Lower bounds from spin-reflection positivity for a 10-site piece of the triangular lattice in the attractive Hubbard model

The sites, with one orbital each, lie on a triangular grid:

               1
 2   3   4   5   6
   7       8
         9  10

The 13 nearest-neighbour bonds are 2–3–4–5–6, 8–9–10, 1–5, 1–6, 2–7, 3–7, 4–8, 5–8 and 8–10. The Hamiltonian is H = −t Σ hᵢⱼ + Σ εᵢnᵢ + U Σ nᵢ↑nᵢ↓, where hᵢⱼ = Σσ (c†ᵢσ cⱼσ + h.c.) hops along a bond. Here t = 1 and U = −2, so energies are in units of t. The site energy εᵢ is 3 on sites 1, 6, 9 and 10, and 0 elsewhere.

E(N) is the lowest energy of this finite lattice model with N electrons. We certify E(12) and its even neighbours.

Bounds are rounded outwards (lower ones down, upper ones up), unless marked ≈. Differences and percentages come from the printed numbers.

Every multiplet of 12 electrons has a state with six of each spin. Its amplitudes form a 210×210 matrix W, indexed by the up and down occupations a and b. H acts as L(W) = TW + WT + D∘W, where T is the one-body operator for six spinless fermions, ∘ multiplies entries and D(a, b) = −2a·b. So D is minus a Gram matrix.

Replacing a Hermitian W by |W| can't raise that term and changes no other, so some lowest state has W₀ ⪰ 0 (Lieb). If W ≻ 0 and L(W) ⪰ eW, then E(12) tr(W₀W) = tr(W₀L(W)) ≥ e tr(W₀W). This matrix form of Barta's bound needs only 210×210 factorizations for 44,100 amplitudes. The one-electron levels are −2.562, −1.903, 0, 0.194, 1, 1.562, 2.709, 3 and 4 (twice). W = 1 has L(W) = 2T − 12, so the lowest six give e ≈ 2×(−1.709) − 12 = −15.418. The best determinant found gives −14.01565 and a converged Lanczos vector −14.05305. Errors below are measured from the latter, as shares of the correlation energy between the two, 0.03740.

The matrix exp(−βT) is a number-projected BCS state, and multiplying its entries by exp(−gD), a Gutzwiller factor, keeps it positive. With tr W² = 1 and δ = 10⁻⁷ added to the diagonal, the largest e and the Rayleigh quotient bracket E(12) (a dash is below −100):

β | g = 0 | g = 0.05 | g = 0.1 | g = 0.2 | g = 0.3
0.3 | [−14.38, −8.2] | [−14.40, −8.0] | [−14.43, −7.8] | [−14.53, −7.3] | [−14.66, −6.8]
0.5 | [−14.59, −10.8] | [−14.32, −10.8] | [−14.26, −10.7] | [−14.30, −10.4] | [−14.43, −10.0]
0.7 | [−34, −12.0] | [−14.88, −12.1] | [−14.32, −12.1] | [−14.20, −12.0] | [−14.32, −11.8]
1.5 | [–, −13.34] | [−38, −13.53] | [−17.9, −13.66] | [−14.55, −13.76] | [−14.31, −13.69]
3 | [–, −13.45] | [−74, −13.64] | [−76, −13.78] | [−72, −13.90] | [−64, −13.86]
10 | [–, −13.45] | [–, −13.64] | [–, −13.78] | [–, −13.90] | [–, −13.86]

The best lower bound here, at β = 0.7 and g = 0.2, errs by 393%, and the best upper bound, at β = 3 and g = 0.2, by 409%. The latter state's own lower bound is worse than that of W = 1. Lanczos vectors grown from W = 1 needn't be positive, so δ is tuned for their lower bounds.

steps | least eigenvalue of W | δ | E(12) ≥ | error | E(12) ≤ | error
4 | −0.05 | 0.1 | −14.45 | >1000% | −9.927 | >1000%
8 | −0.04 | 0.1 | −14.149 | 257% | −13.832 | 591%
12 | −0.008 | 0.03 | −14.110 | 152% | −14.0497 | 9.0%
16 | −5×10⁻⁴ | 0.01 | −14.067 | 37% | −14.05297 | 0.21%

After 52 Lanczos steps, W's eigenvalues begin 0.997, 0.052, 0.050, 0.020 and 0.020, and 130 of the 210 are below 10⁻⁷. With δ = 10⁻⁷ it proves −14.05306 ≤ E(12) ≤ −14.05305, in 0.1 s. Other sectors go the same way.

N | size of W | free electrons | E(N) ≥ | E(N) ≤ | E(N) − E(N − 2)
6 | 120 | −8.930 | −12.1800 | −12.1798 | –
8 | 210 | −8.542 | −13.6898 | −13.6897 | [−1.5100, −1.5097]
10 | 252 | −6.542 | −14.2950 | −14.2949 | [−0.6053, −0.6051]
12 | 210 | −3.418 | −14.0531 | −14.0530 | [0.2418, 0.2420]
14 | 120 | 2.000 | −10.3417 | −10.3416 | [3.7113, 3.7115]
16 | 45 | 8.000 | −6.5482 | −6.5481 | [3.7934, 3.7936]

So at N = 12 the next pair costs 3.4693 to 3.4697 more than the last, against 2.294 for free electrons.